# A lower bound for every wave function made of electron pairs in fixed orbitals: 8 electrons in 6 orbitals of the anion [C-]#CO with its C2–O bond stretched to 1.75 Å

The anion C₂HO⁻ (SMILES [C-]#CO, with its heavy atoms numbered from the left), with its C2–O bond stretched from 1.46 to 1.75 Å. Bond lengths in Å: C1–C2 1.22. We keep 8 electrons in 6 localized RHF/def2-SVP orbitals, and freeze the other 14. Filled in the mean field: 1 = σ(C2–O), 2 = sp(O), 3 = p(O), 4 = π(C1–C2). Empty: 5 = π*(C1–C2), 6 = σ*(C2–O). Only h_pp and the Coulomb and exchange integrals are kept, as no others matter below.

H = Σ h_pq E_pq + ½ Σ (pq|rs) (E_pq E_rs − δ_qr E_ps), where E_pq = a†_p↑ a_q↑ + a†_p↓ a_q↓. It is defined by these rounded integrals, in millihartree, with h_pq = h_qp and (pq|rs) = (qp|rs) = (rs|pq). Any others are zero.
h11 = −3969, h22 = −4343, h33 = −3979, h44 = −2136, h55 = −1745, h66 = −3239
(11|11) = 668, (11|22) = 555, (11|33) = 579, (11|44) = 319, (11|55) = 320, (11|66) = 614, (22|22) = 884, (22|33) = 714, (22|44) = 216, (22|55) = 217, (22|66) = 499, (33|33) = 763, (33|44) = 229, (33|55) = 230, (33|66) = 508, (44|44) = 476, (44|55) = 475, (44|66) = 383, (55|55) = 517, (55|66) = 385, (66|66) = 644
(12|12) = 45, (13|13) = 38, (14|14) = 10, (15|15) = 13, (16|16) = 187, (23|23) = 102, (25|25) = 2, (26|26) = 42, (34|34) = 2, (35|35) = 7, (36|36) = 20, (45|45) = 129, (46|46) = 17, (56|56) = 24

Proved bounds are rounded outwards, the gaps between them come from the printed numbers, and a number after “at most” is rounded up. Means, estimates and other approximate numbers below are rounded one at a time, so a list of them can miss its exact total in the last digit, and one that shows as zero may just be small.

Let E be the lowest energy of 8 electrons among states in which each of these orbitals is either empty or doubly occupied (seniority zero). They include perfect pairing, the antisymmetrized geminal power and pair coupled cluster in these orbitals, so a lower bound on E limits the expectation value of H in any of those wave functions.

## Pairs as hard-core bosons

Let b_p = a_p↓ a_p↑ and N_p = b_p†b_p, which is 0 or 1. The b of different orbitals commute, and b_p b_p† = 1 − N_p. On these states
H = Σ_p (2 h_pp + (pp|pp)) N_p + Σ_{p<q} (4 (pp|qq) − 2 K_pq) N_p N_q + Σ_{p<q} K_pq (b_p†b_q + b_q†b_p),
with K_pq = (pq|pq). Count departures from the mean-field state Φ by x_i = 1 − N_i for its filled orbitals and x_a = N_a for its empty ones. Then the first two sums are
D = −16009 + 1644 x1 + 2156 x2 + 1391 x3 + 764 x4 + 1693 x5 + 1650 x6 + 2130 x1x2 + 2240 x1x3 + 1256 x1x4 − 1254 x1x5 − 2082 x1x6 + 2652 x2x3 + 864 x2x4 − 864 x2x5 − 1912 x2x6 + 912 x3x4 − 906 x3x5 − 1992 x3x6 − 1642 x4x5 − 1498 x4x6 + 1492 x5x6

## A trial state

Moving a pair from i to a raises D by some Δ. If that were the only excitation, it would have the amplitude −t, with t = K/(Δ/2 + √(Δ²/4 + K²)), and would lower the energy by K t. These are the main ones.

| i → a | K | Δ | t | K t |
| --- | --- | --- | --- | --- |
| 1 → 5 | 13 | 2083 | 0.006 | 0.1 |
| 1 → 6 | 187 | 1212 | 0.151 | 28.2 |
| 2 → 5 | 2 | 2985 | 0.001 | 0.0 |
| 2 → 6 | 42 | 1894 | 0.022 | 0.9 |
| 3 → 5 | 7 | 2178 | 0.003 | 0.0 |
| 3 → 6 | 20 | 1049 | 0.019 | 0.4 |
| 4 → 5 | 129 | 815 | 0.1545 | 19.9 |
| 4 → 6 | 17 | 916 | 0.019 | 0.3 |

Tuning the amplitudes numerically for the lowest energy gives
ψ = exp(−0.15 b6†b1 − 0.02 b6†b2 − 0.01 b6†b3 − 0.15 b5†b4 − 0.01 b6†b4) Φ.
Summing exactly over its 9 configurations gives ⟨x⟩ ≈ (0.022, 0.000, 0.000, 0.022, 0.022, 0.023). D has the mean −15963.48 and the hops −94.52, both rounded up, so E ≤ −16058.0.

## A nearly linear bound on D

The squares will need a positive multiple of each x, so first get rid of most of D's products. They are large, but they are nearly those of the square of the total charge. With y_i = −x_i and y_a = x_a, the sum Σ y is zero, so we may subtract (Σ λ_p y_p)(Σ y). That takes λ_p + λ_q from the coefficient of each y_p y_q, and λ_p from that of x_p, as x² = x. If every y_p y_q had the same coefficient, taking each λ to be half of it would remove them all. In general we tune the λ numerically for the best final bound, together with the bounds on the products that remain. That tuning allows the square of any combination of the b, or of the b†, and not only the simpler squares in the next section. Tuning the λ, with general squares and nothing rounded, reaches a lower bound of about −16058.3 (computed, not proved). With
λ = (920, 534, 576, 336, 330, 1162),
D = −16009 + 724 x1 + 1622 x2 + 815 x3 + 428 x4 + 1363 x5 + 488 x6 + 676 x1x2 + 744 x1x3 − 4 x1x5 + 1542 x2x3 − 6 x2x4 − 216 x2x6 − 254 x3x6 − 976 x4x5
Drop the positive products. Bound each negative one by its own x, using x_p (1 − x_q) ≥ 0:
−4 x1x5 ≥ −4 x1, −6 x2x4 ≥ −6 x2, −216 x2x6 ≥ −216 x2, −254 x3x6 ≥ −254 x3, −976 x4x5 ≥ −976 x5
That leaves
D ≥ −16009 + 720 x1 + 1400 x2 + 561 x3 + 428 x4 + 387 x5 + 488 x6

## Squares that vanish to first order

To first order in its amplitudes, a state like ψ is annihilated by B_i = b_i† + Σ_a t_ia b_a† and by B_a = b_a + Σ_i t_ia b_i. Subtract Σ z_p B_p†B_p from H. That removes the hop between i and a exactly if t_ia = K_ia/(z_i + z_a). The squares of the B also contain z_p x_p + r_p (1 − x_p), where r_p = Σ_q z_q t_pq², which we round up, and the r are what lowers the bound. A hop c between two filled or two empty orbitals becomes a square when |c| (x_p + x_q) is added, so that is taken from the x too. The z should be as large as all this allows. Subtracting μ Σ y trades the filled orbitals' coefficients against the empty ones'. The numerically tuned value μ = −23 leaves room for
z = (623, 1231, 398, 405, 398, 507)
B1 = b1† + (13/1021) b5† + (187/1130) b6†
B2 = b2† + (2/1629) b5† + (42/1738) b6†
B3 = b3† + (7/796) b5† + (20/905) b6†
B4 = b4† + (129/803) b5† + (17/912) b6†
B5 = b5 + (13/1021) b1 + (2/1629) b2 + (7/796) b3 + (129/803) b4
B6 = b6 + (187/1130) b1 + (42/1738) b2 + (20/905) b3 + (17/912) b4

The squares' cross terms also change the hops between two filled or two empty orbitals, to c = K_pq − Σ_s z_s t_ps t_qs. The table below adds up their unrounded sizes for each orbital, and rounds up. The c are about
43.0 for 1–2, 36.1 for 1–3, 7.6 for 1–4, 101.7 for 2–3, −0.3 for 2–4, 1.2 for 3–4, 21.4 for 5–6

| orbital | coefficient of x, with μ | z | r | sizes of its leftover hops | what is left |
| --- | --- | --- | --- | --- | --- |
| 1 | 697 | 623 | 13.95 | 86.7 | 1.25 |
| 2 | 1377 | 1231 | 0.3 | 145 | 1.3 |
| 3 | 538 | 398 | 0.28 | 139.1 | 1.18 |
| 4 | 405 | 405 | 10.45 | 9.2 | 1.25 |
| 5 | 410 | 398 | 10.59 | 21.4 | 1.19 |
| 6 | 511 | 507 | 18.12 | 21.4 | 0.72 |

No leftover is negative. Hence E ≥ −16009 − 13.95 − 0.3 − 0.28 − 10.45 − 10.59 − 18.12 = −16062.69.

The lower bound is at most 4.7 below the upper bound. Evaluating each nonnegative part in ψ shows where that slack lies.

| part | slack |
| --- | --- |
| the squares for the filled orbitals | 0.4 |
| the squares for the empty orbitals | 0.4 |
| the squares for the leftover hops | 3.6 |
| the products that were dropped or bounded | 0.1 |
| the leftover terms in x, and rounding | 0.1 |
| rounding of the total and of the rows above | 0.1 |

## Putting the other hops to work

A hop K between two filled or two empty orbitals was paid for by the plain square of b_p + b_q or its adjoint, which doesn't vanish on ψ. Use the square of B_p + B_q instead. It pays for part of the main hops as well, and should win back up to about K Σ_s (t_ps + t_qs)².

| hop | K | estimated gain |
| --- | --- | --- |
| 1–2 | 45 | 1.6 |
| 1–3 | 38 | 1.4 |
| 1–4 | 10 | 0.6 |
| 2–3 | 102 | 0.2 |
| 3–4 | 2 | 0.1 |
| 5–6 | 24 | 1.6 |

Do this for 1–2, 1–3, 1–4, 2–3 and 5–6, and skip any hop whose estimate is under 5% of the largest. So subtract Σ Z_pq B_p†B_q, where the matrix Z has z on its diagonal and these K off it, and is positive definite. The amplitudes must now solve Σ_j Z_ij t_ja + Σ_b t_ib Z_ba = K_ia, and r_p = Σ t_pq Z_qs t_sp. With μ = −21, take
z = (706, 1377, 537, 413, 415, 523)
B1 = b1† + 0.0067 b5† + 0.1509 b6†
B2 = b2† + 0.0003 b5† + 0.0179 b6†
B3 = b3† + 0.0068 b5† + 0.0116 b6†
B4 = b4† + 0.1554 b5† + 0.0126 b6†
B5 = b5 + 0.0067 b1 + 0.0003 b2 + 0.0068 b3 + 0.1554 b4
B6 = b6 + 0.1509 b1 + 0.0179 b2 + 0.0116 b3 + 0.0126 b4

The squares' cross terms also change the hops between two filled or two empty orbitals, to c = K_pq − Z_pq − Σ t_ps Z_su t_uq. The table below adds up their unrounded sizes for each orbital, and rounds up. The c are about
−1.4 for 1–2, −1.0 for 1–3, −2.0 for 1–4, −0.1 for 2–3, −0.2 for 2–4, 1.4 for 3–4, −1.9 for 5–6

| orbital | coefficient of x, with μ | z | r | sizes of its leftover hops | what is left |
| --- | --- | --- | --- | --- | --- |
| 1 | 699 | 706 | 11.98 | 4.4 | 0.58 |
| 2 | 1379 | 1377 | 0.17 | 1.8 | 0.37 |
| 3 | 540 | 537 | 0.1 | 2.6 | 0.5 |
| 4 | 407 | 413 | 10.2 | 3.7 | 0.5 |
| 5 | 408 | 415 | 10.06 | 1.9 | 1.16 |
| 6 | 509 | 523 | 17.12 | 1.9 | 1.22 |

No leftover is negative. Rounding the amplitudes leaves hops between filled and empty orbitals whose sizes add up to at most 0.23. Hence E ≥ −16009 − 11.98 − 0.17 − 0.1 − 10.2 − 10.06 − 17.12 − 0.23 = −16058.86.

The lower bound is at most 0.9 below the upper bound. Evaluating each nonnegative part in ψ shows where that slack lies.

| part | slack |
| --- | --- |
| the squares for the filled orbitals | 0.1 |
| the squares for the empty orbitals | 0.1 |
| the squares for the leftover hops | 0.2 |
| the products that were dropped or bounded | 0.1 |
| the leftover terms in x, and rounding | 0.3 |
| rounding of the total and of the rows above | 0.1 |

## Testing a natural-orbital functional

Piris's functional PNOF7 prescribes the means of x_p x_q and b_p†b_q directly, without a wave function. Pair the orbitals as 1–6 and 4–5, and let φ_p = √(⟨x_p⟩(1 − ⟨x_p⟩)). The two orbitals of a pair are excited together, with ⟨b_i†b_a⟩ = −φ_i. Orbitals of different pairs are excited independently, and yet have ⟨b_p†b_q⟩ = −φ_p φ_q. With ⟨x⟩ = 0.025 and 0.027 for the pairs, which is near its minimum, and 0 for any other orbital, its energy is about −16060.1. That is below the bound, so no paired state has these means, and some part of the proof must be negative for them.

| part | value for PNOF7 |
| --- | --- |
| the squares for the filled orbitals | −0.5 |
| the squares for the empty orbitals | −1.7 |
| the squares for the leftover hops | 0.5 |
| the products that were dropped or bounded | 0.1 |
| the leftover terms in x, and rounding | 0.4 |

## Result

So, rounding outwards, −16058.9 ≤ E ≤ −16058.0 is proved for this Hamiltonian. The window is 0.9 millihartree wide, against the 49 by which the upper bound lies below the mean-field determinant. Diagonalizing in floating point gives E ≈ −16058.1, which isn't part of the proof.

# The same method for 8 electrons in 6 orbitals of the anion [C-]#CO with its C2–O bond stretched to 2.55 Å

The anion C₂HO⁻ (SMILES [C-]#CO, with its heavy atoms numbered from the left), with its C2–O bond stretched from 1.46 to 2.55 Å. Bond lengths in Å: C1–C2 1.22. We keep 8 electrons in 6 localized RHF/def2-SVP orbitals, and freeze the other 14. Filled in the mean field: 1 = σ(C2–O), 2 = sp(O), 3 = p(O), 4 = π(C1–C2). Empty: 5 = π*(C1–C2), 6 = σ*(C2–O). Only h_pp and the Coulomb and exchange integrals are kept, as no others matter below.

H = Σ h_pq E_pq + ½ Σ (pq|rs) (E_pq E_rs − δ_qr E_ps), where E_pq = a†_p↑ a_q↑ + a†_p↓ a_q↓. It is defined by these rounded integrals, in millihartree, with h_pq = h_qp and (pq|rs) = (qp|rs) = (rs|pq). Any others are zero.
h11 = −3350, h22 = −4229, h33 = −3750, h44 = −1852, h55 = −1454, h66 = −2571
(11|11) = 534, (11|22) = 552, (11|33) = 542, (11|44) = 250, (11|55) = 246, (11|66) = 438, (22|22) = 865, (22|33) = 719, (22|44) = 169, (22|55) = 165, (22|66) = 375, (33|33) = 764, (33|44) = 171, (33|55) = 167, (33|66) = 367, (44|44) = 482, (44|55) = 479, (44|66) = 384, (55|55) = 517, (55|66) = 384, (66|66) = 544
(12|12) = 70, (13|13) = 28, (14|14) = 6, (15|15) = 8, (16|16) = 162, (23|23) = 115, (26|26) = 34, (35|35) = 1, (36|36) = 12, (45|45) = 132, (46|46) = 14, (56|56) = 20

Let E be the lowest energy of 8 electrons among states in which each of these orbitals is either empty or doubly occupied (seniority zero).

## Pairs as hard-core bosons

On these states
H = Σ_p (2 h_pp + (pp|pp)) N_p + Σ_{p<q} (4 (pp|qq) − 2 K_pq) N_p N_q + Σ_{p<q} K_pq (b_p†b_q + b_q†b_p),
with K_pq = (pq|pq). Count departures from the mean-field state Φ by x_i = 1 − N_i for its filled orbitals and x_a = N_a for its empty ones. Then the first two sums are
D = −14543 + 998 x1 + 2203 x2 + 1294 x3 + 874 x4 + 1555 x5 + 1214 x6 + 2068 x1x2 + 2112 x1x3 + 988 x1x4 − 968 x1x5 − 1428 x1x6 + 2646 x2x3 + 676 x2x4 − 660 x2x5 − 1432 x2x6 + 684 x3x4 − 666 x3x5 − 1444 x3x6 − 1652 x4x5 − 1508 x4x6 + 1496 x5x6

## A trial state

| i → a | K | Δ | t | K t |
| --- | --- | --- | --- | --- |
| 1 → 5 | 8 | 1585 | 0.005 | 0.0 |
| 1 → 6 | 162 | 784 | 0.1985 | 32.2 |
| 2 → 6 | 34 | 1985 | 0.017 | 0.6 |
| 3 → 5 | 1 | 2183 | 0.000 | 0.0 |
| 3 → 6 | 12 | 1064 | 0.011 | 0.1 |
| 4 → 5 | 132 | 777 | 0.165 | 21.8 |
| 4 → 6 | 14 | 580 | 0.024 | 0.3 |

Tuning the amplitudes numerically for the lowest energy gives
ψ = exp(−0.2 b6†b1 − 0.01 b6†b2 − 0.16 b5†b4 − 0.02 b6†b4) Φ.
Summing exactly over its 7 configurations gives ⟨x⟩ ≈ (0.038, 0.000, 0.000, 0.025, 0.025, 0.039). D has the mean −14493.0 and the hops −104.2, both rounded up, so E ≤ −14597.2.

## A nearly linear bound on D

With y_i = −x_i and y_a = x_a, the sum Σ y is zero, so we may subtract (Σ λ_p y_p)(Σ y). Tuning the λ, with general squares and nothing rounded, reaches a lower bound of about −14597.4 (computed, not proved). With
λ = (450, 146, 154, 530, 518, 978),
D = −14543 + 548 x1 + 2057 x2 + 1140 x3 + 344 x4 + 1037 x5 + 236 x6 + 1472 x1x2 + 1508 x1x3 + 8 x1x4 + 2346 x2x3 + 4 x2x5 − 308 x2x6 + 6 x3x5 − 312 x3x6 − 604 x4x5
Keep each positive product k_ia x_i x_a whose filled and empty orbitals are joined by a hop, and drop the other positive products. Bound each negative one by its own x, using x_p (1 − x_q) ≥ 0:
−308 x2x6 ≥ −308 x2, −312 x3x6 ≥ −312 x3, −604 x4x5 ≥ −604 x5
That leaves
D ≥ −14543 + 548 x1 + 1749 x2 + 828 x3 + 344 x4 + 433 x5 + 236 x6 + 6 x3x5

## Squares that vanish to first order

Subtract Σ z_p B_p†B_p from H. Subtract the square of b_i†b_a + t_ia too, with the weight k_ia, which uses up a kept product and costs k_ia t_ia². That removes the hop between i and a exactly if t_ia = K_ia/(z_i + z_a + k_ia). The numerically tuned value μ = −57 leaves room for
z = (406, 1508, 628, 296, 480, 297)
B1 = b1† + (8/886) b5† + (162/703) b6†
B2 = b2† + (34/1805) b6†
B3 = b3† + (1/1114) b5† + (12/925) b6†
B4 = b4† + (132/776) b5† + (14/593) b6†
B5 = b5 + (8/886) b1 + (1/1114) b3 + (132/776) b4
B6 = b6 + (162/703) b1 + (34/1805) b2 + (12/925) b3 + (14/593) b4

The squares' cross terms also change the hops between two filled or two empty orbitals, to c = K_pq − Σ_s z_s t_ps t_qs. The table below adds up their unrounded sizes for each orbital, and rounds up. The c are about
68.7 for 1–2, 27.1 for 1–3, 3.6 for 1–4, 114.9 for 2–3, −0.1 for 2–4, −0.2 for 3–4, 18.0 for 5–6

| orbital | coefficient of x, with μ | z | r | sizes of its leftover hops | what is left |
| --- | --- | --- | --- | --- | --- |
| 1 | 491 | 406 | 15.82 | 99.5 | 1.32 |
| 2 | 1692 | 1508 | 0.11 | 183.8 | 0.31 |
| 3 | 771 | 628 | 0.06 | 142.2 | 0.86 |
| 4 | 287 | 296 | 14.06 | 4 | 1.06 |
| 5 | 490 | 480 | 8.6 | 18 | 0.6 |
| 6 | 293 | 297 | 22.37 | 18 | 0.37 |

No leftover is negative. The terms k t² add up to at most 0.01. Hence E ≥ −14543 − 15.82 − 0.11 − 0.06 − 14.06 − 8.6 − 22.37 − 0.01 = −14604.03.

The lower bound is at most 6.9 below the upper bound.

| part | slack |
| --- | --- |
| the squares for the filled orbitals | 0.7 |
| the squares for the empty orbitals | 0.5 |
| the squares for the leftover hops | 5.5 |
| the squares of the b_i†b_a + t | 0.0 |
| the products that were dropped or bounded | 0.0 |
| the leftover terms in x, and rounding | 0.2 |

## Putting the other hops to work

A hop K between two filled or two empty orbitals was paid for by the plain square of b_p + b_q or its adjoint, which doesn't vanish on ψ. Use the square of B_p + B_q instead.

| hop | K | estimated gain |
| --- | --- | --- |
| 1–2 | 70 | 4.4 |
| 1–3 | 28 | 1.7 |
| 1–4 | 6 | 0.6 |
| 2–3 | 115 | 0.1 |
| 5–6 | 20 | 1.9 |

Do this for 1–2, 1–3, 1–4 and 5–6, and skip any hop whose estimate is under 5% of the largest. So subtract Σ Z_pq B_p†B_q, where the matrix Z has z on its diagonal and these K off it, and is positive definite. The amplitudes must now solve Σ_j Z_ij t_ja + Σ_b t_ib Z_ba + k_ia t_ia = K_ia, and r_p = Σ t_pq Z_qs t_sp. With μ = −51, take
z = (505, 1582, 661, 304, 490, 305)
B1 = b1† + 0.003 b5† + 0.1987 b6†
B2 = b2† − 0.0002 b5† + 0.0107 b6†
B3 = b3† + 0.0007 b5† + 0.0067 b6†
B4 = b4† + 0.1658 b5† + 0.0156 b6†
B5 = b5 + 0.003 b1 − 0.0002 b2 + 0.0007 b3 + 0.1658 b4
B6 = b6 + 0.1987 b1 + 0.0107 b2 + 0.0067 b3 + 0.0156 b4

The squares' cross terms also change the hops between two filled or two empty orbitals, to c = K_pq − Z_pq − Σ t_ps Z_su t_uq. The table below adds up their unrounded sizes for each orbital, and rounds up. The c are about
−0.6 for 1–2, −0.4 for 1–3, −1.8 for 1–4, 115.0 for 2–3, −0.1 for 2–4, −0.1 for 3–4, −1.3 for 5–6

| orbital | coefficient of x, with μ | z | r | sizes of its leftover hops | what is left |
| --- | --- | --- | --- | --- | --- |
| 1 | 497 | 505 | 12.08 | 3 | 1.08 |
| 2 | 1698 | 1582 | 0.04 | 115.7 | 0.34 |
| 3 | 777 | 661 | 0.02 | 115.5 | 0.52 |
| 4 | 293 | 304 | 13.65 | 2.1 | 0.55 |
| 5 | 484 | 490 | 8.37 | 1.3 | 1.07 |
| 6 | 287 | 305 | 20.64 | 1.3 | 1.34 |

No leftover is negative. Rounding the amplitudes leaves hops between filled and empty orbitals whose sizes add up to at most 0.3. The terms k t² add up to at most 0.01. Hence E ≥ −14543 − 12.08 − 0.04 − 0.02 − 13.65 − 8.37 − 20.64 − 0.3 − 0.01 = −14598.11.

The lower bound is at most 1.0 below the upper bound.

| part | slack |
| --- | --- |
| the squares for the filled orbitals | 0.1 |
| the squares for the empty orbitals | 0.1 |
| the squares for the leftover hops | 0.2 |
| the squares of the b_i†b_a + t | 0.0 |
| the products that were dropped or bounded | 0.0 |
| the leftover terms in x, and rounding | 0.5 |
| rounding of the total and of the rows above | 0.1 |

## Testing a natural-orbital functional

Piris's functional PNOF7 prescribes the means of x_p x_q and b_p†b_q directly, without a wave function. Pair the orbitals as 1–6 and 4–5, and let φ_p = √(⟨x_p⟩(1 − ⟨x_p⟩)). With ⟨x⟩ = 0.041 and 0.03 for the pairs, which is near its minimum, and 0 for any other orbital, its energy is about −14600.1. That is below the bound, so no paired state has these means, and some part of the proof must be negative for them.

| part | value for PNOF7 |
| --- | --- |
| the squares for the filled orbitals | −0.7 |
| the squares for the empty orbitals | −2.2 |
| the squares for the leftover hops | 0.5 |
| the squares of the b_i†b_a + t | 0.0 |
| the products that were dropped or bounded | 0.0 |
| the leftover terms in x, and rounding | 0.5 |
| rounding of the total and of the rows above | −0.1 |

## Result

So, rounding outwards, −14598.2 ≤ E ≤ −14597.2 is proved for this Hamiltonian. The window is 1.0 millihartree wide, against the 54.2 by which the upper bound lies below the mean-field determinant. Diagonalizing in floating point gives E ≈ −14597.3, which isn't part of the proof.

# The same method for 8 electrons in 6 orbitals of the anion [C-]#CO with its C2–O bond stretched to 3.80 Å

The anion C₂HO⁻ (SMILES [C-]#CO, with its heavy atoms numbered from the left), with its C2–O bond stretched from 1.46 to 3.80 Å. Bond lengths in Å: C1–C2 1.22. We keep 8 electrons in 6 localized RHF/def2-SVP orbitals, and freeze the other 14. Filled in the mean field: 1 = σ(C2–O), 2 = sp(O), 3 = p(O), 4 = π(C1–C2). Empty: 5 = π*(C1–C2), 6 = σ*(C1–C2–O). Only h_pp and the Coulomb and exchange integrals are kept, as no others matter below.

H = Σ h_pq E_pq + ½ Σ (pq|rs) (E_pq E_rs − δ_qr E_ps), where E_pq = a†_p↑ a_q↑ + a†_p↓ a_q↓. It is defined by these rounded integrals, in millihartree, with h_pq = h_qp and (pq|rs) = (qp|rs) = (rs|pq). Any others are zero.
h11 = −3206, h22 = −4103, h33 = −3586, h44 = −1592, h55 = −1230, h66 = −1710
(11|11) = 539, (11|22) = 592, (11|33) = 565, (11|44) = 180, (11|55) = 182, (11|66) = 280, (22|22) = 844, (22|33) = 711, (22|44) = 122, (22|55) = 122, (22|66) = 227, (33|33) = 751, (33|44) = 121, (33|55) = 120, (33|66) = 219, (44|44) = 485, (44|55) = 485, (44|66) = 418, (55|55) = 515, (55|66) = 430, (66|66) = 521
(12|12) = 92, (13|13) = 29, (14|14) = 4, (15|15) = 4, (16|16) = 110, (23|23) = 118, (26|26) = 17, (36|36) = 5, (45|45) = 136, (46|46) = 17, (56|56) = 25

Let E be the lowest energy of 8 electrons among states in which each of these orbitals is either empty or doubly occupied (seniority zero).

## Pairs as hard-core bosons

On these states
H = Σ_p (2 h_pp + (pp|pp)) N_p + Σ_{p<q} (4 (pp|qq) − 2 K_pq) N_p N_q + Σ_{p<q} K_pq (b_p†b_q + b_q†b_p),
with K_pq = (pq|pq). Count departures from the mean-field state Φ by x_i = 1 − N_i for its filled orbitals and x_a = N_a for its empty ones. Then the first two sums are
D = −13677 + 775 x1 + 2082 x2 + 1127 x3 + 1015 x4 + 1411 x5 + 1379 x6 + 2184 x1x2 + 2202 x1x3 + 712 x1x4 − 720 x1x5 − 900 x1x6 + 2608 x2x3 + 488 x2x4 − 488 x2x5 − 874 x2x6 + 484 x3x4 − 480 x3x5 − 866 x3x6 − 1668 x4x5 − 1638 x4x6 + 1670 x5x6

## A trial state

| i → a | K | Δ | t | K t |
| --- | --- | --- | --- | --- |
| 1 → 5 | 4 | 1466 | 0.003 | 0.0 |
| 1 → 6 | 110 | 1254 | 0.087 | 9.6 |
| 2 → 6 | 17 | 2587 | 0.007 | 0.1 |
| 3 → 6 | 5 | 1640 | 0.003 | 0.0 |
| 4 → 5 | 136 | 758 | 0.174 | 23.7 |
| 4 → 6 | 17 | 756 | 0.022 | 0.4 |

Tuning the amplitudes numerically for the lowest energy gives
ψ = exp(−0.09 b6†b1 − 0.17 b5†b4 − 0.02 b6†b4) Φ.
Summing exactly over its 5 configurations gives ⟨x⟩ ≈ (0.008, 0.000, 0.000, 0.028, 0.028, 0.008). D has the mean −13645.3 and the hops −65.0, both rounded up, so E ≤ −13710.3.

## A nearly linear bound on D

With y_i = −x_i and y_a = x_a, the sum Σ y is zero, so we may subtract (Σ λ_p y_p)(Σ y). Tuning the λ, with general squares and nothing rounded, reaches a lower bound of about −13710.5 (computed, not proved). With
λ = (−25, −225, −59, 713, 745, 925),
D = −13677 + 800 x1 + 2307 x2 + 1186 x3 + 302 x4 + 666 x5 + 454 x6 + 2434 x1x2 + 2286 x1x3 + 24 x1x4 + 2892 x2x3 + 32 x2x5 − 174 x2x6 − 170 x3x4 + 206 x3x5 − 210 x4x5
Drop the positive products. Bound each negative one by its own x, using x_p (1 − x_q) ≥ 0:
−174 x2x6 ≥ −174 x2, −170 x3x4 ≥ −170 x3, −210 x4x5 ≥ −210 x5
That leaves
D ≥ −13677 + 800 x1 + 2133 x2 + 1016 x3 + 302 x4 + 456 x5 + 454 x6

## Squares that vanish to first order

Subtract Σ z_p B_p†B_p from H. That removes the hop between i and a exactly if t_ia = K_ia/(z_i + z_a). The numerically tuned value μ = 63 leaves room for
z = (742, 1985, 931, 374, 381, 374)
B1 = b1† + (4/1123) b5† + (110/1116) b6†
B2 = b2† + (17/2359) b6†
B3 = b3† + (5/1305) b6†
B4 = b4† + (136/755) b5† + (17/748) b6†
B5 = b5 + (4/1123) b1 + (136/755) b4
B6 = b6 + (110/1116) b1 + (17/2359) b2 + (5/1305) b3 + (17/748) b4

The squares' cross terms also change the hops between two filled or two empty orbitals, to c = K_pq − Σ_s z_s t_ps t_qs. The table below adds up their unrounded sizes for each orbital, and rounds up. The c are about
91.7 for 1–2, 28.9 for 1–3, 2.9 for 1–4, 118.0 for 2–3, −0.1 for 2–4, 0.0 for 3–4, 23.2 for 5–6

| orbital | coefficient of x, with μ | z | r | sizes of its leftover hops | what is left |
| --- | --- | --- | --- | --- | --- |
| 1 | 863 | 742 | 3.64 | 123.6 | 1.04 |
| 2 | 2196 | 1985 | 0.02 | 209.8 | 1.22 |
| 3 | 1079 | 931 | 0.01 | 146.9 | 1.11 |
| 4 | 365 | 374 | 12.56 | 3.1 | 0.46 |
| 5 | 393 | 381 | 12.15 | 23.3 | 0.85 |
| 6 | 391 | 374 | 7.52 | 23.3 | 1.22 |

No leftover is negative. Hence E ≥ −13677 − 3.64 − 0.02 − 0.01 − 12.56 − 12.15 − 7.52 = −13712.9.

The lower bound is at most 2.6 below the upper bound.

| part | slack |
| --- | --- |
| the squares for the filled orbitals | 0.2 |
| the squares for the empty orbitals | 0.1 |
| the squares for the leftover hops | 2.1 |
| the products that were dropped or bounded | 0.0 |
| the leftover terms in x, and rounding | 0.1 |
| rounding of the total and of the rows above | 0.1 |

## Putting the other hops to work

A hop K between two filled or two empty orbitals was paid for by the plain square of b_p + b_q or its adjoint, which doesn't vanish on ψ. Use the square of B_p + B_q instead.

| hop | K | estimated gain |
| --- | --- | --- |
| 1–2 | 92 | 1.0 |
| 1–3 | 29 | 0.3 |
| 1–4 | 4 | 0.2 |
| 2–3 | 118 | 0.0 |
| 5–6 | 25 | 1.3 |

Do this for 1–2, 1–3, 1–4 and 5–6, and skip any hop whose estimate is under 5% of the largest. So subtract Σ Z_pq B_p†B_q, where the matrix Z has z on its diagonal and these K off it, and is positive definite. The amplitudes must now solve Σ_j Z_ij t_ja + Σ_b t_ib Z_ba = K_ia, and r_p = Σ t_pq Z_qs t_sp. With μ = 73, take
z = (874, 2087, 970, 385, 393, 386)
B1 = b1† + 0.0009 b5† + 0.0869 b6†
B2 = b2† − 0.0001 b5† + 0.0036 b6†
B3 = b3† − 0.0001 b5† + 0.0018 b6†
B4 = b4† + 0.1743 b5† + 0.0159 b6†
B5 = b5 + 0.0009 b1 − 0.0001 b2 − 0.0001 b3 + 0.1743 b4
B6 = b6 + 0.0869 b1 + 0.0036 b2 + 0.0018 b3 + 0.0159 b4

The squares' cross terms also change the hops between two filled or two empty orbitals, to c = K_pq − Z_pq − Σ t_ps Z_su t_uq. The table below adds up their unrounded sizes for each orbital, and rounds up. The c are about
−0.1 for 1–2, −0.1 for 1–3, −1.0 for 1–4, 118.0 for 2–3, 0.0 for 2–4, 0.0 for 3–4, −1.2 for 5–6

| orbital | coefficient of x, with μ | z | r | sizes of its leftover hops | what is left |
| --- | --- | --- | --- | --- | --- |
| 1 | 873 | 874 | 2.92 | 1.2 | 0.72 |
| 2 | 2206 | 2087 | 0.01 | 118.2 | 0.81 |
| 3 | 1089 | 970 | 0.01 | 118.1 | 0.91 |
| 4 | 375 | 385 | 12.18 | 1.1 | 1.08 |
| 5 | 383 | 393 | 11.7 | 1.2 | 0.5 |
| 6 | 381 | 386 | 6.81 | 1.2 | 0.61 |

No leftover is negative. Rounding the amplitudes leaves hops between filled and empty orbitals whose sizes add up to at most 0.37. Hence E ≥ −13677 − 2.92 − 0.01 − 0.01 − 12.18 − 11.7 − 6.81 − 0.37 = −13711.

The lower bound is at most 0.7 below the upper bound.

| part | slack |
| --- | --- |
| the squares for the filled orbitals | 0.1 |
| the squares for the empty orbitals | 0.0 |
| the squares for the leftover hops | 0.1 |
| the products that were dropped or bounded | 0.0 |
| the leftover terms in x, and rounding | 0.4 |
| rounding of the total and of the rows above | 0.1 |

## Testing a natural-orbital functional

Piris's functional PNOF7 prescribes the means of x_p x_q and b_p†b_q directly, without a wave function. Pair the orbitals as 1–6 and 4–5, and let φ_p = √(⟨x_p⟩(1 − ⟨x_p⟩)). With ⟨x⟩ = 0.009 and 0.031 for the pairs, which is near its minimum, and 0 for any other orbital, its energy is about −13711.8. That is below the bound, so no paired state has these means, and some part of the proof must be negative for them.

| part | value for PNOF7 |
| --- | --- |
| the squares for the filled orbitals | −0.2 |
| the squares for the empty orbitals | −1.1 |
| the squares for the leftover hops | 0.2 |
| the products that were dropped or bounded | 0.0 |
| the leftover terms in x, and rounding | 0.5 |
| rounding of the total and of the rows above | −0.2 |

## Result

So −13711.0 ≤ E ≤ −13710.3 is proved for this Hamiltonian. The window is 0.7 millihartree wide, against the 33.3 by which the upper bound lies below the mean-field determinant. Diagonalizing in floating point gives E ≈ −13710.5, which isn't part of the proof.